Order of two Bloch levels at Γ in a body-centred cubic lattice with space group I4₁32

A particle in the infinite continuum has H = −∇² + V, with

V = −4 C₁
C₁ = sin 3x cos y − cos 3x sin z + cyclic

Lengths are in units of a/2π and energies of (2πħ/a)²/2m, for a cube of side a. Reciprocal vectors G = (h, j, l) have integer entries with h + j + l even, and |G|² = h² + j² + l².

At Bloch vector k = (0, 0, 0), sector A is odd under (x, y, z) → (−y + π/2, −x + π/2, −z + π/2) and (x, −y, −z + π). Sector B is even under (−x + π, y, −z), and odd under (−y + π/2, x + 3π/2, z + π/2). Bound their lowest levels, E_A and E_B, and Δ = E_B − E_A. “+ cyclic” adds the two images, under x → y → z → x, of all the terms before it in its sum.

Bounds are rounded outwards (lower ones down, upper ones up), and each term in a sum's upper bound is rounded up. Percentages, and bounds on Δ for this V, come from the printed numbers.

Term by term V ≥ −(4×6) = −24, and subdividing the cell proves V ≥ v = −12.1.

Sector A has symmetrized waves of kinetic energy 2, 6, 6, …, of which ten are needed.

function | kinetic energy t | mean square
f₁ = cos x cos z − sin y sin z | 2 | 1/2
f₂ = sin 2x cos y cos z − sin x sin 2y sin z | 6 | 1/4
f₃ = cos x sin y cos 2z | 6 | 1/8
f₄ = cos 3x sin y + cos x sin 3y | 10 | 1/2
f₅ = sin 3x sin 2y sin z + sin 2x cos 3y cos z | 14 | 1/4
f₆ = cos 3x sin y cos 2z − cos x sin 3y cos 2z | 14 | 1/4
f₇ = sin 4z | 16 | 1/2
f₈ = sin 4x cos y cos z + sin x sin 4y sin z | 18 | 1/4
f₉ = cos 4x sin 2z − cos 4y sin 2z | 20 | 1/2
f₁₀ = cos 2x sin 4z − cos 2y sin 4z | 20 | 1/2

C₁f₁ = (1/2) f₂ − f₃ + (1/2) f₄ − (1/2) f₅ − (1/2) f₆ + (1/2) f₇ + (1/2) f₈ − (1/4) f₉ + (1/4) f₁₀
Vf₁ = −2 f₂ + 4 f₃ − 2 f₄ + 2 f₅ + 2 f₆ − 2 f₇ − 2 f₈ + f₉ − f₁₀

So f₁ has energy θ = 2, and squared couplings (after normalization) w₂ = 2²/2 = 2, w₃ = 4²/4 = 4, w₄ = 2² = 4, w₅ = 2²/2 = 2, w₆ = 2²/2 = 2, w₇ = 2² = 4, w₈ = 2²/2 = 2, w₉ = 1² = 1 and w₁₀ = 1² = 1. Orthogonal to f₁, H ≥ t + v ≥ 6 − 12.1 = −6.1. By the Schur complement, any E below −6.1 with Σ w/(t + v − E) ≤ θ − E is a lower bound. At E = −6.96 the sum is 6/0.86 + 4/4.86 + 4/8.86 + 4/10.86 + 2/12.86 + 2/14.86 ≤ 6.977 + 0.824 + 0.452 + 0.369 + 0.156 + 0.135 = 8.913, and θ − E = 8.96, so E_A ≥ −6.96. Temple's inequality gives nothing from f₁, since −6.1, the bound on the sector's second level, doesn't exceed θ. V averages 0 in f₃, so f₁ + u f₃ has energy (2 + 2 u + 1.5 u²)/(1 + 0.25 u²), and u = −0.83 gives E_A ≤ 1.18.

Sector B starts at t = 2, 4, 4, …, of which twelve are needed.

function | t | mean square
g₁ = cos x sin z − sin y cos z | 2 | 1/2
g₂ = cos 2x + cos 2y | 4 | 1
g₃ = cos 2z | 4 | 1/2
g₄ = sin 2x cos y sin z − sin x sin 2y cos z | 6 | 1/4
g₅ = cos 2x cos 2z − cos 2y cos 2z | 8 | 1/2
g₆ = sin 3x sin 2y cos z + sin 2x cos 3y sin z | 14 | 1/4
g₇ = cos 3x sin y sin 2z + cos x sin 3y sin 2z | 14 | 1/4
g₈ = cos 4x − cos 4y | 16 | 1
g₉ = sin 4x cos y sin z + sin x sin 4y cos z | 18 | 1/4
g₁₀ = cos x sin y sin 4z | 18 | 1/8
g₁₁ = cos 4x cos 2z + cos 4y cos 2z | 20 | 1/2
g₁₂ = cos 2x cos 4z + cos 2y cos 4z | 20 | 1/2

C₁g₁ = −(1/4) g₂ + (1/2) g₃ + (1/2) g₄ + (1/2) g₅ − (1/2) g₆ + (1/2) g₇ − (1/4) g₈ + (1/2) g₉ − g₁₀ + (1/4) g₁₁ − (1/4) g₁₂
Vg₁ = g₂ − 2 g₃ − 2 g₄ − 2 g₅ + 2 g₆ − 2 g₇ + g₈ − 2 g₉ + 4 g₁₀ − g₁₁ + g₁₂

Here θ = 2, and w₂ = 1²×2 = 2, w₃ = 2² = 4, w₄ = 2²/2 = 2, w₅ = 2² = 4, w₆ = 2²/2 = 2, w₇ = 2²/2 = 2, w₈ = 1²×2 = 2, w₉ = 2²/2 = 2, w₁₀ = 4²/4 = 4, w₁₁ = 1² = 1 and w₁₂ = 1² = 1. E must stay below 4 − 12.1 = −8.1. At E = −8.84 the sum is 6/0.74 + 2/2.74 + 4/4.74 + 4/10.74 + 2/12.74 + 6/14.74 + 2/16.74 ≤ 8.109 + 0.730 + 0.844 + 0.373 + 0.157 + 0.408 + 0.120 = 10.741, and θ − E = 10.84, so E_B ≥ −8.84. Temple fails, as −8.1 ≤ θ. V averages 0 in g₃, so g₁ + u g₃ has energy (2 − 4 u + 4 u²)/(1 + u²), and u = 0.62 gives E_B ≤ 0.77.

So far −10.02 ≤ Δ ≤ 7.73, which leaves the order open. Now let P project on a sector's n functions of least kinetic energy, listed above or not. Ritz's upper bound ignores the rest. Schur's lower bound keeps the couplings to them, but lowers V to −12.1 among them. Aronszajn's lowers W = V + 12.1 ≥ 0 to WP(PWP)⁻¹PW, and also bounds the second level, which Temple's inequality needs.

sector | n | Ritz (upper) | Schur | Aronszajn | Temple | (upper − best lower)/splitting | time
A | 1 | 2.00 | −6.96 | −6.35 | no bound | 1215% | 4 ms
A | 4 | 0.61 | −4.36 | −4.15 | no bound | 693% | 4 ms
A | 9 | 0.24 | −2.11 | −1.70 | −15.16 | 282% | 5 ms
A | 20 | −0.34 | −0.92 | −0.85 | −2.74 | 74% | 6 ms
A | 44 | −0.613 | −0.651 | −0.649 | −0.926 | 5.2% | 10 ms
A | 107 | −0.6384 | −0.6396 | −0.6396 | −0.6563 | 0.17% | 30 ms
A | 241 | −0.6393900 | −0.6393957 | −0.6393957 | −0.6395501 | 0.00083% | 0.1 s
B | 1 | 2.00 | −8.84 | −8.20 | no bound | 1484% | 3 ms
B | 3 | 0.36 | −6.52 | −6.21 | no bound | 956% | 4 ms
B | 7 | −0.27 | −3.60 | −2.98 | no bound | 394% | 5 ms
B | 17 | −0.70 | −2.03 | −1.85 | −4.94 | 167% | 5 ms
B | 40 | −1.282 | −1.349 | −1.344 | −1.707 | 9.0% | 9 ms
B | 96 | −1.3241 | −1.3273 | −1.3272 | −1.3618 | 0.45% | 23 ms
B | 215 | −1.326650 | −1.326662 | −1.326662 | −1.326926 | 0.0017% | 90 ms

Hence −0.6872720 ≤ Δ ≤ −0.6872543, and B is lower. Among all the levels at this k (uncertified), E_A is shared by bands 11 to 13 and E_B is shared by bands 2 and 3.

First-order perturbation theory gives Δ = 0, missing the splitting. Second order gives 2 − 6/4 − 4/8 − 4/12 − 4/14 − 2/16 − 2/18 ≈ −0.855 for A, which is provably too low, by about 31% of |Δ|. For B it gives 2 − 6/2 − 2/4 − 4/6 − 4/12 − 2/14 − 6/16 − 2/18 ≈ −3.129, which is provably too low, by about 262% of |Δ|.

With λV in place of V, the two unrounded second-order sums predict Δ ≈ −2.2738 λ².

λ | predicted | certified Δ
−1 | −2.27 | [−0.688, −0.687]
0.25 | −0.142 | [−0.124, −0.123]
0.5 | −0.568 | [−0.361, −0.360]
1 | −2.27 | [−0.688, −0.687]
2 | −9.10 | [−0.797, −0.796]
4 | −36.4 | [−0.666, −0.659]